Temple's inequality by Wick ordering in two dimensions

(a) A particle in two dimensions has H = −∇² + V with V = x⁴ + x²y²/2 + y⁴/4 + x² (ħ²/2m = 1). E₀ is its lowest energy. Enclose E₀ from the mean and variance of H in a Gaussian.
(b) As in (a), with V = x⁴ + x²y²/2 + y⁴/4 + x² + y².
(c) As in (a), with V = x⁴ + x²y²/2 + y⁴/4 + x² + 4y².

Bounds are rounded outwards (lower ones down, upper ones up), and energy variances are rounded up. Gaps and percentages come from the rounded numbers as printed.

(a) The ground state is unchanged by every reversal of coordinates that keeps V; let E₁ be the next such level. With V₀ = 9x²/4 + y²,
  V − V₀ = (x² + y²/4 − 5/8)² + (3/16)(y² − 11/6)² − 49/48
V₀'s first such excited state is the one that grows as y² times its Gaussian, at 3/2 + 1 + 2 + 2 = 13/2, so E₁ ≥ 13/2 − 49/48 > 27/5 = ρ. If E₁ ≥ ρ, then (H − E₀)(H − ρ) ≥ 0, so a state of mean energy η < ρ and variance σ² gives Temple's bounds η − σ²/(ρ − η) ≤ E₀ ≤ η.

If a Gaussian φ² gives x the variance α, the Wick powers :x²: = x² − α, :x³: = x³ − 3αx and :x⁴: = x⁴ − 6αx² + 3α² are orthogonal, with ⟨(:xⁿ:)²⟩ = n!αⁿ. Mixed powers are their products. In them, the constant term of Hφ/φ is η and the rest gives σ².

Take φ = e^(−x² − y²/2), with variances (1/4, 1/2). Then
  Hφ/φ = x⁴ + x²y²/2 + y⁴/4 − 3x² − y² + 3
    = :x⁴: + (1/2):x²y²: + (1/4):y⁴: − (5/4):x²: − (1/8):y²: + 35/16
  σ² = (3/32) + (1/2)²(1/16) + (1/4)²(3/2) + (5/4)²(1/8) + (1/8)²(1/2) ≤ 0.407
with 48% of that from :x²:. So η = 35/16 and E₀ ≥ 35/16 − 0.407/(27/5 − 35/16) > 2.060.

Take φ = e^(−7x²/8 − y²/2), with variances (2/7, 1/2). Then
  Hφ/φ = x⁴ + x²y²/2 + y⁴/4 − 33x²/16 − y² + 11/4
    = :x⁴: + (1/2):x²y²: + (1/4):y⁴: − (11/112):x²: − (3/28):y²: + 1697/784
  σ² = (384/2401) + (1/2)²(4/49) + (1/4)²(3/2) + (11/112)²(8/49) + (3/28)²(1/2) ≤ 0.282
with 57% of that from :x⁴:. So η = 1697/784 and E₀ ≥ 1697/784 − 0.282/(27/5 − 1697/784) > 2.077.

So 2.077 ≤ E₀ ≤ 2.165, a gap of 4.1% of the zero-point energy. Numerically (uncertified) E₀ ≈ 2.1420. On the same scale the lower bounds 2.060 and 2.077 miss it by 3.8% and 3.0%, and the upper bounds 2.188 and 2.165 by 2.1% and 1.1%.

(b) With V₀ = 9x²/4 + 9y²/4,
  V − V₀ = (x² + y²/4 − 5/8)² + (3/16)(y² − 5/2)² − 25/16
V₀'s first such excited state is the one that grows as x² times its Gaussian, at 3/2 + 3/2 + 3 + 3 = 9, so E₁ ≥ 9 − 25/16 > 37/5 = ρ.

Take φ = e^(−x² − y²/2), with variances (1/4, 1/2). Then
  Hφ/φ = x⁴ + x²y²/2 + y⁴/4 − 3x² + 3
    = :x⁴: + (1/2):x²y²: + (1/4):y⁴: − (5/4):x²: + (7/8):y²: + 43/16
  σ² = (3/32) + (1/2)²(1/16) + (1/4)²(3/2) + (5/4)²(1/8) + (7/8)²(1/2) ≤ 0.782
with 49% of that from :y²:. So η = 43/16 and E₀ ≥ 43/16 − 0.782/(37/5 − 43/16) > 2.521.

Take φ = e^(−7x²/8 − 5y²/8), with variances (2/7, 2/5). Then
  Hφ/φ = x⁴ + x²y²/2 + y⁴/4 − 33x²/16 − 9y²/16 + 3
    = :x⁴: + (1/2):x²y²: + (1/4):y⁴: − (83/560):x²: + (101/560):y²: + 6389/2450
  σ² = (384/2401) + (1/2)²(64/1225) + (1/4)²(384/625) + (83/560)²(8/49) + (101/560)²(8/25) ≤ 0.226
with 71% of that from :x⁴:. So η = 6389/2450 and E₀ ≥ 6389/2450 − 0.226/(37/5 − 6389/2450) > 2.560.

So 2.560 ≤ E₀ ≤ 2.608, a gap of 1.9% of the zero-point energy. Numerically (uncertified) E₀ ≈ 2.5925. On the same scale the lower bounds 2.521 and 2.560 miss it by 2.8% and 1.3%, and the upper bounds 2.688 and 2.608 by 3.7% and 0.60%.

(c) With V₀ = 4x² + 4y²,
  V − V₀ = (x² + y²/4 − 3/2)² + (3/16)(y² − 2/3)² + y² − 7/3
V₀'s first such excited state is the one that grows as x² times its Gaussian, at 2 + 2 + 4 + 4 = 12, so E₁ ≥ 12 − 7/3 = 29/3 = ρ.

Take φ = e^(−x² − y²), with variances (1/4, 1/4). Then
  Hφ/φ = x⁴ + x²y²/2 + y⁴/4 − 3x² + 4
    = :x⁴: + (1/2):x²y²: + (1/4):y⁴: − (11/8):x²: + (1/2):y²: + 225/64
  σ² = (3/32) + (1/2)²(1/64) + (1/4)²(3/32) + (11/8)²(1/8) + (1/2)²(1/8) ≤ 0.372
with 64% of that from :x²:. So η = 225/64 and E₀ ≥ 225/64 − 0.372/(29/3 − 225/64) > 3.455.

Take φ = e^(−7x²/8 − 9y²/8), with variances (2/7, 2/9). Then
  Hφ/φ = x⁴ + x²y²/2 + y⁴/4 − 33x²/16 − 17y²/16 + 4
    = :x⁴: + (1/2):x²y²: + (1/4):y⁴: − (239/1008):x²: − (197/336):y²: + 4615/1323
  σ² = (384/2401) + (1/2)²(64/3969) + (1/4)²(128/2187) + (239/1008)²(8/49) + (197/336)²(8/81) ≤ 0.211
with 76% of that from :x⁴:. So η = 4615/1323 and E₀ ≥ 4615/1323 − 0.211/(29/3 − 4615/1323) > 3.454.

So 3.455 ≤ E₀ ≤ 3.489, a gap of 0.98% of the zero-point energy. Numerically (uncertified) E₀ ≈ 3.4727. On the same scale the lower bounds 3.455 and 3.454 miss it by 0.51% and 0.54%, and the upper bounds 3.516 and 3.489 by 1.2% and 0.47%.